Lower bounds from spin-reflection positivity for 2,3-naphthoquinodimethane in the Pariser–Parr–Pople model

The molecule is C₁₂H₁₀, with the SMILES C=C1C=C2C=CC=CC2=CC1=C. Its 12 carbons, numbered in that order, have one π orbital each, and the 13 bonds are 1–2–…–12, 2–11 and 4–9. The Hamiltonian is H = −Σ tᵢⱼhᵢⱼ + U Σ nᵢ↑nᵢ↓ + Σ Vᵢⱼ(nᵢ − 1)(nⱼ − 1), where hᵢⱼ = Σσ (c†ᵢσ cⱼσ + h.c.) hops along a bond. The hopping tᵢⱼ is 2.6 eV on 1–2, 3–4, 5–6, 7–8, 9–10 and 11–12, and 2.2 eV on the other bonds, with U = 11.26 eV. The geometry is idealized as flat, with bonds of 1.4 Å, regular rings and radial bonds from the rings. The last sum has each pair of atoms once. At r Å apart, Vᵢⱼ is Ohno's form U/√(1 + (Ur/14.4)²) rounded to 0.01 eV, which at the shortest distances gives 7.59 eV at 1.40 Å, 5.25 eV at 2.425 Å and 4.68 eV at 2.80 Å.

E(M) is the lowest energy of this finite lattice model with 12 π electrons and Sᶻ = M, that is, with total spin at least M. We certify these energies and the spin gap.

Bounds are rounded outwards (lower ones down, upper ones up), unless marked ≈. Differences and percentages come from the printed numbers, and errors marked < are rounded up.

Atoms 1, 3, 5, 7, 9 and 11 form one sublattice, against six in the other, and we start from half the difference, M = 0. Exchange particles and holes for the down spins, with a sign on one sublattice. A state becomes a 924×924 matrix W, indexed by the occupations a of six up electrons and b of six down holes. H acts as L(W) = TW + WT + D∘W, where T is the spinless hopping, ∘ multiplies entries, and D(a, b) = ½Σᵢⱼ Vᵢⱼ(aᵢ − bᵢ)(aⱼ − bⱼ) with Vᵢᵢ = 11.26 eV. Moving one electron from atom 1 to 2 costs D = 11.26 − 7.59 = 3.67 eV. The matrix V has no eigenvalue below 1.60 eV, so the cross term −a·Vb is minus a Gram matrix.

Replacing a Hermitian W by |W| can't raise that term and changes no other, so some lowest state has W₀ ⪰ 0 (Lieb). If W ≻ 0 and L(W) ⪰ eW, then E(0) tr(W₀W) = tr(W₀L(W)) ≥ e tr(W₀W). This matrix form of Barta's bound needs only 924×924 factorizations for 853,776 amplitudes. The Hückel levels are ±5.577, ±4.354, ±3.377, ±2.820, ±2.154 and ±0.620 eV. W = 1 has L(W) = 2T, so the lowest six give e ≈ 2×(−18.902) = −37.804 eV. The best determinant found gives −25.58760 eV and a converged Lanczos vector −27.35751 eV. Errors below are measured from the latter, as shares of the correlation energy between the two, 1.76991 eV.

The matrix exp(−βT) is a projected spin-density-wave state, and multiplying its entries by exp(−gD), a Jastrow factor, keeps it positive (β and g are in 1/eV). With tr W² = 1 and δ = 10⁻⁷ added to the diagonal, the largest e and the Rayleigh quotient bracket E(0) (a dash is below −100):

β | g = 0 | g = 0.02 | g = 0.05 | g = 0.07 | g = 0.1
0.3 | [−39, −24.6] | [−30.2, −24.3] | [−29.3, −23.6] | [−29.6, −23.0] | [−30.2, −21.9]
0.5 | [–, −26.0] | [−75, −26.37] | [−31.0, −26.47] | [−28.35, −26.3] | [−29.2, −25.8]
0.7 | [–, −25.9] | [–, −26.53] | [−45, −26.98] | [−30.5, −27.05] | [−29.5, −26.85]
1.5 | [–, −25.4] | [–, −26.1] | [−77, −26.90] | [−62, −27.13] | [−48, −27.18]
3 | [–, −25.2] | [–, −25.9] | [–, −26.74] | [–, −27.00] | [–, −27.09]
10 | [–, −25.1] | [–, −25.9] | [–, −26.70] | [–, −26.97] | [–, −27.07]

The best lower bound here, at β = 0.5 and g = 0.07, errs by 56%, and the best upper bound, at β = 1.5 and g = 0.1, by 10%. The latter state's own lower bound is worse than that of W = 1. Lanczos vectors grown from W = 1 needn't be positive, so δ is tuned for their lower bounds.

steps | least eigenvalue of W | δ | E(0) ≥ | error | E(0) ≤ | error
4 | −0.04 | 0.1 | −32.59 | 296% | −21.090 | 354%
8 | −0.01 | 0.1 | −28.91 | 88% | −26.662 | 39%
12 | −0.002 | 0.1 | −30.62 | 184% | −27.304 | 3.0%
16 | −6×10⁻⁴ | 0.003 | −29.24 | 106% | −27.3528 | 0.27%
24 | −6×10⁻⁵ | 3×10⁻⁴ | −27.87 | 29% | −27.35749 | 0.0011%
32 | −3×10⁻⁶ | 3×10⁻⁵ | −27.3671 | 0.54% | −27.35751 | <0.0006%

After 86 Lanczos steps, W's eigenvalues begin 0.896, 0.287, 0.163, 0.135 and 0.130, and six of the 924 are below 10⁻⁷. With δ = 10⁻⁹ it proves −27.35752 ≤ E(0) ≤ −27.35751 eV, in 14 s. Other sectors go the same way.

M | size of W | free electrons | E(M) ≥ | E(M) ≤ | E(M) − E(M − 1)
0 | 924 | −37.804 | −27.3576 | −27.3575 | –
1 | 792 | −36.564 | −26.3153 | −26.3151 | [1.0422, 1.0425]
2 | 495 | −32.256 | −22.9579 | −22.9578 | [3.3572, 3.3575]
3 | 220 | −26.616 | −18.5200 | −18.5199 | [4.4378, 4.4380]
4 | 66 | −19.862 | −13.4854 | −13.4852 | [5.0345, 5.0348]
5 | 12 | −11.154 | −7.3339 | −7.3338 | [6.1513, 6.1516]
6 | 1 | 0.000 | 0.0000 | 0.0000 | [7.3338, 7.3339]

So the ground state is a singlet, and the lowest state of higher spin is 1.0422 to 1.0425 eV above it, against 1.240 eV for free electrons.